Bounds on the spin states of two spin-1/2 ions joined by two ligands at 80°

The cluster has six orbitals and 10 electrons, with model parameters in eV:
- ions A and B: orbital d₁ at ε = −3; U = 6
- ligands L and M: orbitals x and y at ε = −6; U = 4, J = 1.2
Each atom has Σ εᵢnᵢ + U Σ nᵢ↑nᵢ↓, plus Kanamori's (U − 5J/2)nᵢnⱼ − 2J Sᵢ·Sⱼ + J(c†ᵢ↑c†ᵢ↓cⱼ↓cⱼ↑ + h.c.) for each pair of its orbitals. The hopping −t Σσ (c†ᵢσ cⱼσ + h.c.) has t = 0.39 for A(d₁)–L(x) and A(d₁)–M(x); t = −0.39 for B(d₁)–L(x) and B(d₁)–M(x); t = 0.46 for A(d₁)–L(y), B(d₁)–L(y), A(d₁)–M(y) and B(d₁)–M(y); t = −0.1 for A(d₁)–B(d₁).

E(S) is this finite model's lowest energy with total spin S, measured from −30 eV, the rounded minimum without hopping. Which spin is lowest, and how much of the Hilbert space does a proof need?

Bounds are rounded outwards (lower ones down, upper ones up, after a tiny safety margin that can shift even round values). Differences and percentages come from the printed numbers.

Write n(s) for an atom with n electrons and spin s. The atomic multiplets used below are
- A and B: 0(0) at 0; 1(1/2) at −3; 2(0) at 0
- L and M: 2(1) at −11.6; 2(0) at −9.2 and −6.8; 3(1/2) at −12; 4(0) at −12

Sort the states of spin S into classes by the multiplet on each atom, merging classes that differ by a symmetry of the bond pattern. If a state's parts have lengths xₖ, then ⟨H⟩ ≥ Σ fₖxₖ² − 2Σ τₖₗxₖxₗ, where fₖ is class k's atomic energy and τₖₗ, for l < k, is the norm of the hopping between two classes. So this comparison matrix's lowest eigenvalue bounds E(S) from below. The matrix has six classes for S = 0 and four classes for S = 1. Hopping within a class lowers f by the amount shown.

class | A L M B | f | τ to earlier rows, S = 0 | τ to earlier rows, S = 1 | x² at the bound, S = 0 | true weight
1 | 1(1/2) 4(0) 4(0) 1(1/2) | 0 | – | – | 0.836 | 0.871
2 | 2(0) 4(0) 3(1/2) 1(1/2) | 3 | 1.21 to 1, 0.100 within | 1.21 to 1, 0.100 within | 0.149 | 0.124
3 | 2(0) 3(1/2) 3(1/2) 2(0) | 6 | 0.920 to 2 | 0.920 to 2 | 0.003 | 0.002
4 | 2(0) 4(0) 4(0) 0(0) | 6 | 0.200 to 1, 1.21 to 2 | no such state | 0.010 | 0.002
5 | 2(0) 4(0) 2(1) 2(0) | 6.4 | no such state | 0.853 to 2 | – | –
6 | 2(0) 4(0) 2(0) 2(0) | 8.8 | 0.853 to 2 | no such state | 0.001 | 0.001
7 | 2(0) 4(0) 2(0) 2(0) | 11.2 | 0.853 to 2 | no such state | 0.0008 | 0.00004

With their entries unrounded, the matrices' lowest eigenvalues are at least −0.532 and −0.466. Next, keep all states below a cut in f. Alone they give an upper bound. Keeping their coupling to the rest, whose own block is replaced by floors from its comparison matrix, gives a lower bound. For S = 0 the cuts keep 1, 9 and 19 of 21 states. The last row is a verified diagonalization, and the others took 0.07 s in all.

method | E(0) | E(1)
classes by charge alone | ≥ −0.525 | ≥ −0.466
classes by multiplet | ≥ −0.532 | ≥ −0.466
cut at 1 eV | [−0.532, 0.001] | [−0.466, 0.001]
cut at 6 eV | [−0.463, −0.426] | [−0.449, −0.423]
cut at 10 eV | [−0.463, −0.461] | [−0.449, −0.448]
all states | [−0.4623, −0.4622] | [−0.4482, −0.4481]

For S = 0 the multiplet bound misses the last row's upper end by 0.0698 eV, or 15% of |E(0)|, which measures the gain from hopping. Making the true state's couplings between classes all negative changes nothing, so the slack comes from its parts not attaining the norms and floors. Finer classes needn't help: for S = 0, splitting the charge classes by multiplet lowers the bound. The ground state is a singlet, and the triplet is 14.0 to 14.2 meV higher. Given its upper bound, the rows down to the cut at 6 eV already exclude the other spin shown.

With every hopping scaled, the bound by multiplet and a numerical eigenvector give these brackets.

factor | E(0) | E(1) | width/|E(0)|
0.25 | [−0.03151, −0.03068] | [−0.03042, −0.03011] | 2.7%
0.5 | [−0.1291, −0.1212] | [−0.1209, −0.1184] | 6.5%
1.5 | [−1.189, −0.971] | [−0.982, −0.935] | 22%
2 | [−2.029, −1.598] | [−1.614, −1.529] | 27%